Ground state of 16 particles with the Yukawa repulsion exp(−r)/r on a cone

16 identical classical particles lie on the cone z = ρ, ρ ≤ 1 (ρ is the distance from the z axis). Each of the 120 pairs adds v = exp(−r)/r, with r the straight-line distance. Enclose the lowest energy E₀ over all configurations.

Bounds, including the cost of any other n, are rounded outwards (lower ones down, upper ones up). Gaps come from the printed bounds.

The tangent in r² at r = 1.46 gives v ≥ 0.35471 − 0.091787r² (rounded outwards). All points lie in a ball of squared radius 1, so Σ_pairs r² ≤ 256, and E₀ ≥ 19.0. A regular 16-gon at ρ = 1 has the distances 0.39, 0.765, 1.111, 1.414, 1.663, 1.848, 1.962, 2. Unrounded, they give v = 1.735, 0.6078, 0.2963, 0.1719, 0.1140, 0.08529, 0.07170, 0.06767, so E₀ ≤ 49.9.

The best of 600 numerical descents (point group C3v), with its particles grouped by place on the meridian, and with distances and energies from the unrounded positions:
particles | ρ | z | azimuths φ (°) | nearest r | Σv within
1 | 0 | 0 | – | 0.662 | 0
3 | 0.468 | 0.468 | 75 195 315 | 0.662 | 1.6435
12 | 1 | 1 | 0 30 60 90 120 150 180 210 240 270 300 330 | 0.51 to 0.52 | 22.8275
Pairs between rows add 2.3359 (1 with 2), 2.0629 (1 with 3), 10.9056 (2 with 3). The total, verified and rounded up, gives E₀ ≤ 39.7754.

Let K(x, x′) = Σ_m K_m(s, s′) cos m(φ − φ′), s being the place on the meridian. If each K_m is a positive semidefinite form in a few functions of s, then Σ_ij K, with i = j included, is a sum of squares. Subtracting it and sharing the one-body terms among the pairs gives E₀ ≥ 120 min [v − 2K(x, x′) + W(x) + W(x′)] with W = −K(x, x)/15. With functions adapted to the trial configuration above, a semidefinite program picks K at sampled positions, and the minimum is then bounded rigorously on small cells that cover all positions. Its dual, the relaxed optimum, is a pair distribution that no configuration need have. The table gives its (uncertified) particle count and mean z in zones cut midway between the rows above. Gaps are relative to 16a|v′(a)| = 28.0, with a = 0.517 the median nearest distance.
functions for m = 0, 1, … | relaxed optimum | lower bound | gap | seconds
3 2 1 1 | 1.48 at ≈0, 0.17 at 0.39, 14.35 at 0.99 | 32.03 | 28% | 6.4
4 3 2 1 1 1 | 1.37 at ≈0, 2.02 at 0.49, 12.61 at 1 | 37.03 | 9.8% | 5.3
6 4 3 3 2 2 1 1 1 | 1 at ≈0, 3 at 0.47, 12 at 1 | 39.549 | 0.81% | 7.0
8 6 5 5 4 4 3 2 2 1 1 1 1 | 1 at ≈0, 3.14 at 0.48, 11.86 at 1 | 39.7614 | 0.050% | 11
11 9 8 7 6 6 5 5 4 4 3 2 2 2 1 1 1 | 1 at ≈0, 3.12 at 0.47, 11.88 at 1 | 39.7632 | 0.044% | 12

A harmonic costs nothing on a thin ring where its own sum vanishes. On the trial's largest row, the unrounded angles give Σ_ij cos m(φ − φ′) = 0, 0, 0.01, 0, 0, 0.0005, 0, 0, 0.09, 0, 0, 143.66, 0, 0 for m = 1 to 14. Of the best kernel's gap of 0.0122 (with shares from unrounded values), 35% is the trial's Σ_ij K, led by m = 0 (22%), m = 3 (9%) and m = 9 (3%). Passing from sampled positions to whole cells loses 33%, and the rest is pairs above the minimum.

The number n of particles with z < 0.71875 is 4 in the trial and 4.12 in the best kernel's relaxed optimum. Once n is fixed, pairs with two, one or no particles there can have separate minima. For n = 4 a new kernel gives 6 × 0.2738959 + 48 × 0.3286974 + 66 × 0.3385898 ≥ 39.7677. One more kernel is made for n = 0 to 3 together and one for n = 5 to 16 together (41 s in all), and each n takes the best bound from any kernel, the earlier ones included:
n | E, at least
0 to 1 | 41.3990
2 | 41.0600
3 | 40.3962
4 | 39.7677
5 | 40.0164
6 | 40.6059
7 to 16 | 41.2127
Every ground state thus has n = 4, and any other n costs at least 0.24 more. In all, 39.7677 ≤ E₀ ≤ 39.7754, a gap of 0.028% against the tangent's 74%.